Magnetization curves of an Ising model on the layered tetragonal lattice, with J₁, J₂, J₃ and J₄

The infinite layered tetragonal lattice consists of the integer points (x, y, z), with metric R² = 2x² + 2y² + 3z². Each site has a spin σ = ±1, and H = Σ J σᵢσⱼ, counting each pair once, with couplings labelled by symmetry class.

class | R² | example | pairs per site
1 | 2 | (0,0,0) to (1,0,0) | 2
2 | 3 | (0,0,0) to (0,0,1) | 1
3 | 4 | (0,0,0) to (1,1,0) | 2
4 | 5 | (0,0,0) to (1,0,1) | 4

Bound the least energy per site E₀ at each magnetization M from 0 to 1, for (J₁, J₂, J₃, J₄) = (8, 4, 1, 2), (5, 4, −2, 1), (12, 11, 6, −1), (−20, 5, 12, 15) and (4, −3, 1, −1).

With spatial averages M = ⟨σ⟩ and C = ⟨σᵢσⱼ⟩, the energy per site is E = 2J₁C₁ + J₂C₂ + 2J₃C₃ + 4J₄C₄. An inequality that holds in every state of a small cluster can be averaged over all the cluster's symmetry images. That makes it a linear constraint on these moments in any configuration, periodic or not. Below, a, b, c, … are the values on a cluster's sites, in order, and brackets give the classes of their pairs. Coexisting domains of two structures attain the chord between their points (M, E). Kanamori's method proves a chord to be E₀ by writing E minus the chord as a sum of nonnegative terms.

For (8, 4, 1, 2), E = 16C₁ + 4C₂ + 2C₃ + 8C₄. A search of periodic cells suggests these structures, with moments (M, C₁, C₂, C₃, C₄):
I: σ = −1 only where x + y ≡ 0 mod 2 (2-site cell); (0, −1, 1, 1, −1); E = −18
II: σ = −1 only at (0,0,0), with periods (1,1,1), (1,−1,1), (−1,1,1) (4-site cell); (1/2, 0, 0, 0, 0); E = 0
III: σ = +1 everywhere; (1, 1, 1, 1, 1); E = 30

On the pair a (0,0,0), b (1,0,1) [in class 4], L₁ = ⟨(1−a)(1−b)⟩ = 1 − 2M + C₄ ≥ 0.
On (0,0,0), (1,0,0) [in class 1], L₂ = ⟨(1−a)(1−b)⟩ = 1 − 2M + C₁ ≥ 0.
On the rectangle a (0,0,0), b (1,0,0), c (0,0,1), d (1,0,1) [ab, cd in class 1; ac, bd in 2; ad, bc in 4], ⟨(a+b+c+d−1)²⟩ = 5 − 8M + 4C₁ + 4C₂ + 4C₄ ≥ 1, as the sum is odd, so L₃ = 1 − 2M + C₁ + C₂ + C₄ ≥ 0.
On the square a (0,0,0), b (1,0,0), c (0,1,0), d (1,1,0) [ab, ac, bd, cd in 1; ad, bc in 3], ⟨(a+b+c+d−1)²⟩ = 5 − 8M + 8C₁ + 4C₃ ≥ 1, so L₄ = 1 − 2M + 2C₁ + C₃ ≥ 0.
Chord I–II is exact, as E − (36M − 18) = 4L₁ + 8L₂ + 4L₃ + 2L₄ ≥ 0.
On (0,0,0), (1,1,0) [in class 3], L₅ = ⟨(1−a)(1−b)⟩ = 1 − 2M + C₃ ≥ 0.
On (0,0,0), (0,0,1) [in class 2], L₆ = ⟨(1−a)(1−b)⟩ = 1 − 2M + C₂ ≥ 0.
Chord II–III is exact, as E − (60M − 30) = 8L₁ + 16L₂ + 2L₅ + 4L₆ ≥ 0.

So in a field, with energy E − hM, M = 0 for 0 < h < 36, M = 1/2 for 36 < h < 60 and M = 1 for h > 60. A linear program at fixed M also bounds E₀, starting from the range that the one-site moment leaves each term alone (Fréchet's inequalities). The table gives its bound at the M of I and II as larger clusters are admitted, and the worst gap there, relative to the 18 by which I beats a random arrangement with the same M, which has E = 0.

M | 0 | 1/2 | gap
each term alone (Fréchet) | −30 | 0 | 67%
plus L on ≤ 4 sites | −18 | 0 | 0

For (5, 4, −2, 1), E = 10C₁ + 4C₂ − 4C₃ + 4C₄. The candidates are:
IV: σ = −1 only where x + y + z ≡ 0 mod 2 (2-site cell); (0, −1, −1, 1, 1); E = −14
V: σ = −1 only where 2x + 2y + z ≡ 0 mod 4 (4-site cell); (1/2, 0, 0, 1, 0); E = −4
III: M = 1, E = 14

Chord IV–V is exact, as E − (20M − 14) = 6L₂ + 4L₃ + 4(1 − C₃) ≥ 0.
Chord V–III is exact, as E − (36M − 22) = 4L₁ + 10L₂ + 4L₆ + 4(1 − C₃) ≥ 0.
So M = 0 for 0 < h < 20, M = 1/2 for 20 < h < 36 and M = 1 for h > 36. At M = 0 the linear program's bound, with Fréchet's inequalities always kept, drops from −14 to −22 without L₃. No other single L matters there.

For (12, 11, 6, −1), E = 24C₁ + 11C₂ + 12C₃ − 4C₄. The candidates are:
IV: M = 0, E = −27
VI: σ = −1 only at (0,0,0), with periods (1,0,1), (1,0,−1), (0,2,0) (4-site cell); (1/2, 0, 0, 0, 1/2); E = −2
III: M = 1, E = 43

On (1,0,0), (0,1,0), (0,0,1) [ab in 3; ac, bc in 4], (a+b−c)² ≥ 1 gives L₇ = 1 + C₃ − 2C₄ ≥ 0.
Chord IV–VI is exact, as E − (50M − 27) = 4L₂ + 10L₄ + 11L₆ + 2L₇ ≥ 0.
Chord VI–III is exact, as E − (90M − 47) = 24L₂ + 10L₅ + 11L₆ + 2L₇ ≥ 0.
So M = 0 for 0 < h < 50, M = 1/2 for 50 < h < 90 and M = 1 for h > 90. At M = 0 the linear program's bound drops from −27 to −36 without L₄. No other single L matters there.

For (−20, 5, 12, 15), E = −40C₁ + 5C₂ + 24C₃ + 60C₄. The candidates are:
VII: σ = −1 only where z ≡ 0 mod 2 (2-site cell); (0, 1, −1, 1, −1); E = −81
VIII: σ = −1 only where 2y + z ≡ 0 mod 4 (4-site cell); (1/2, 1/2, 0, 0, 0); E = −20
III: M = 1, E = 49

On (0,0,0), (1,0,0), (0,1,0) [ab, ac in 1; bc in 3], (b+c−a)² ≥ 1 gives L₈ = 1 − 2C₁ + C₃ ≥ 0.
On the tetrahedron a (0,0,0), b (1,1,0), c (1,0,1), d (0,1,1) [ab, cd in 3; ac, ad, bc, bd in 4], ⟨(a+b+c+d−1)²⟩ = 5 − 8M + 4C₃ + 8C₄ ≥ 1, so L₉ = 1 − 2M + C₃ + 2C₄ ≥ 0.
Chord VII–VIII is exact, as E − (122M − 81) = 52L₁ + 5L₆ + 20L₈ + 4L₉ ≥ 0.
Chord VIII–III is exact, as E − (138M − 89) = 60L₁ + 4L₅ + 5L₆ + 20L₈ ≥ 0.
So M = 0 for 0 < h < 122, M = 1/2 for 122 < h < 138 and M = 1 for h > 138. At M = 0 the linear program's bound drops from −81 to −84 without L₉. No other single L matters there.

For (4, −3, 1, −1), E = 8C₁ − 3C₂ + 2C₃ − 4C₄. The candidates are:
IV: M = 0, E = −7
IX: σ = −1 only at (0,0,0), with periods (0,0,1), (2,0,0), (0,2,0) (4-site cell); (1/2, 0, 1, 0, 0); E = −3
III: M = 1, E = 3

On (0,0,0), (1,0,0), (0,0,1) [ab in 1; ac in 2; bc in 4], (a+b−c)² ≥ 1 gives L₁₀ = 1 + C₁ − C₂ − C₄ ≥ 0.
On the tetrahedron a (0,0,0), b (1,0,0), c (0,1,0), d (0,0,1) [ab, ac in 1; ad in 2; bc in 3; bd, cd in 4], ⟨(a+b+c−d−1)²⟩ = 5 − 4M + 4C₁ − 2C₂ + 2C₃ − 4C₄ ≥ 1, so L₁₁ = 2 − 2M + 2C₁ − C₂ + C₃ − 2C₄ ≥ 0.
Chord IV–IX is exact, as E − (8M − 7) = 2L₂ + L₄ + 2L₁₀ + L₁₁ ≥ 0.
Chord IX–III is exact, as E − (12M − 9) = 4L₂ + L₅ + 2L₁₀ + L₁₁ ≥ 0.
So M = 0 for 0 < h < 8, M = 1/2 for 8 < h < 12 and M = 1 for h > 12. At M = 0 the linear program's bound drops from −7 to −25/3 without L₄ and −9 without L₁₀. No other single L matters there.

The searches whose results were kept took 0.01 s, with candidate clusters and inequalities already listed.